Is Seidl's plan optimal for three electrons with a softened Coulomb repulsion?

On a continuous line, the unit cells from x = 0 to 8 have constant densities ρ = A 0.2, B 0.3, C 0.45, D 0.55, E 0.55, F 0.45, G 0.3, H 0.2. Pairs at distance d repel with w = 1/√(d² + 6.25). V is the least mean repulsion of any plan, a joint distribution of the 3 positions with density ρ.

Bounds on V are rounded outwards (lower ones down, upper ones up), and percentages come from the printed numbers. Numbers after “at least” are rounded down, and those after “within” up, as is the constant κ.

With ∫xρ = 12 and ∫x²ρ = 59.20, the mean d² of a pair is at most (59.20 − 144/3) = 11.2, which would need a fixed centre of mass. As w is falling and convex in d², V ≥ 0.718.

The running totals of ρ are 0.2, 0.5, 0.95, 1.5, 2.05, 2.5, 2.8, 3. Seidl's plan puts particles where they reach t, t + 1 and t + 2, for t uniform in (0, 1), moving linearly through
t | positions | repulsion, at the unrounded positions
0 | 0, 3.09, 4.91 | 0.757
0.05 | 0.25, 3.18, 5 | 0.769
0.2 | 1, 3.45, 5.33 | 0.805
0.5 | 2, 4, 6 | 0.837
0.8 | 2.67, 4.55, 7 | 0.805
0.95 | 3, 4.82, 7.75 | 0.769
1 | 3.09, 4.91, 8 | 0.757
Integrating over t gives V ≤ 0.8047245. The plan would be optimal if w were convex in d, but w is concave below d ≈ 1.77. The tangent at d = 3.19 stays under w down to 0, and using it on that stretch makes w convex and gives V ≥ 0.7907463. The two differ because neighbours come within 1.82.

A plan on cell centres becomes a continuous one, with the same distances, when all particles slide together across their cells. This one gives V ≤ 0.8085:
probability | cells | d | repulsion, rounded
0.2 | ADF | 3, 5, 2 | 0.2561 + 0.1789 + 0.3123 = 0.7473
0.25 | BDF | 2, 4, 2 | 0.3123 + 0.2120 + 0.3123 = 0.8366
0.05 | BEE | 3, 3, 0 | 0.2561 + 0.2561 + 0.4000 = 0.9122
0.25 | CEG | 2, 4, 2 | 0.3123 + 0.2120 + 0.3123 = 0.8366
0.2 | CEH | 2, 5, 3 | 0.3123 + 0.1789 + 0.2561 = 0.7473
0.05 | DDG | 0, 3, 3 | 0.4000 + 0.2561 + 0.2561 = 0.9122

For a lower bound, take any plan and round each coordinate up or down at random, independently and without bias, to a mesh of spacing h. That adds a variance of h²/6 on average, so if w″ ≤ κ the repulsion rises by at most κh²/6 for each pair, or κh²/2 in all. Here w″ peaks at d² = 9.375, and κ = 0.013 suffices. Whatever the plan, each cell's weight goes equally to its ends, giving node occupations m. So for any potential u on the nodes, the rounded plan costs at least the mesh bound, Σmu + min(repulsion − Σu), minimized over all their configurations. For h = 1, with an optimal u rounded:
x = 0, 1, 2, 3, 4, 5, 6, 7, 8: m = 0.1, 0.25, 0.375, 0.5, 0.55, 0.5, 0.375, 0.25, 0.1; u = 0, 0.0767, 0.1648, 0.2565, 0.2715, 0.2565, 0.1648, 0.0767, 0
Rounded down, Σmu is 0.56777 and the minimum is 0.23427, with particles at 0, 4 and 5.

Finer meshes, with upper bounds from sliding plans across cells of side h (the best of which stands for V in gap/V), give
h | nodes | mesh bound | κh²/2, rounded up | V ≥ | V ≤ | gap/V | time
1 | 9 | 0.8020 | 0.0065 | 0.7955 | 0.8085 | 1.6% | 0.02 s
1/2 | 17 | 0.8025 | 0.0017 | 0.8008 | 0.8054 | 0.57% | 0.01 s
1/4 | 33 | 0.80312 | 0.00041 | 0.80271 | 0.80380 | 0.14% | 0.03 s
1/8 | 65 | 0.803298 | 0.000102 | 0.803196 | 0.803458 | 0.033% | 0.06 s
1/16 | 129 | 0.803324 | 0.000026 | 0.803298 | 0.803370 | 0.0090% | 0.3 s
1/32 | 257 | 0.8033382 | 0.0000064 | 0.8033318 | 0.8033472 | 0.0019% | 2 s

In the finest mesh plan, particles can coincide, and the centre of mass has variance 0.41, against 0.55 in Seidl's. A particle's mean distance to its nearest neighbour, by its cell, is (uncertified)
cell | A | B | C | D | E | F | G | H
Seidl's plan | 2.77 | 2.23 | 1.91 | 1.89 | 1.89 | 1.91 | 2.23 | 2.77
mesh plan | 2.94 | 2.62 | 1.76 | 1.46 | 1.46 | 1.76 | 2.62 | 2.94

The best of these bounds are 0.8033318 ≤ V ≤ 0.8033472, so Seidl's plan is too high by at least 0.17%. Changing the range in w = 1/√(d² + s), and taking the better of the mesh h = 1/16 and the bounds from Seidl's plan:
s | V ≥ | V ≤ | Seidl's plan | which is
1 | 1.0733 | 1.0734 | 1.0734 | optimal, as the tangent at d = 1.28 leaves w unchanged at all its distances
2.25 | 0.982095 | 0.982159 | 0.982159 | within 0.0066%, but not proved optimal
16 | 0.6021 | 0.6022 | 0.6085 | too high by at least 1.0%
56.25 | 0.36854 | 0.36856 | 0.37131 | too high by at least 0.74%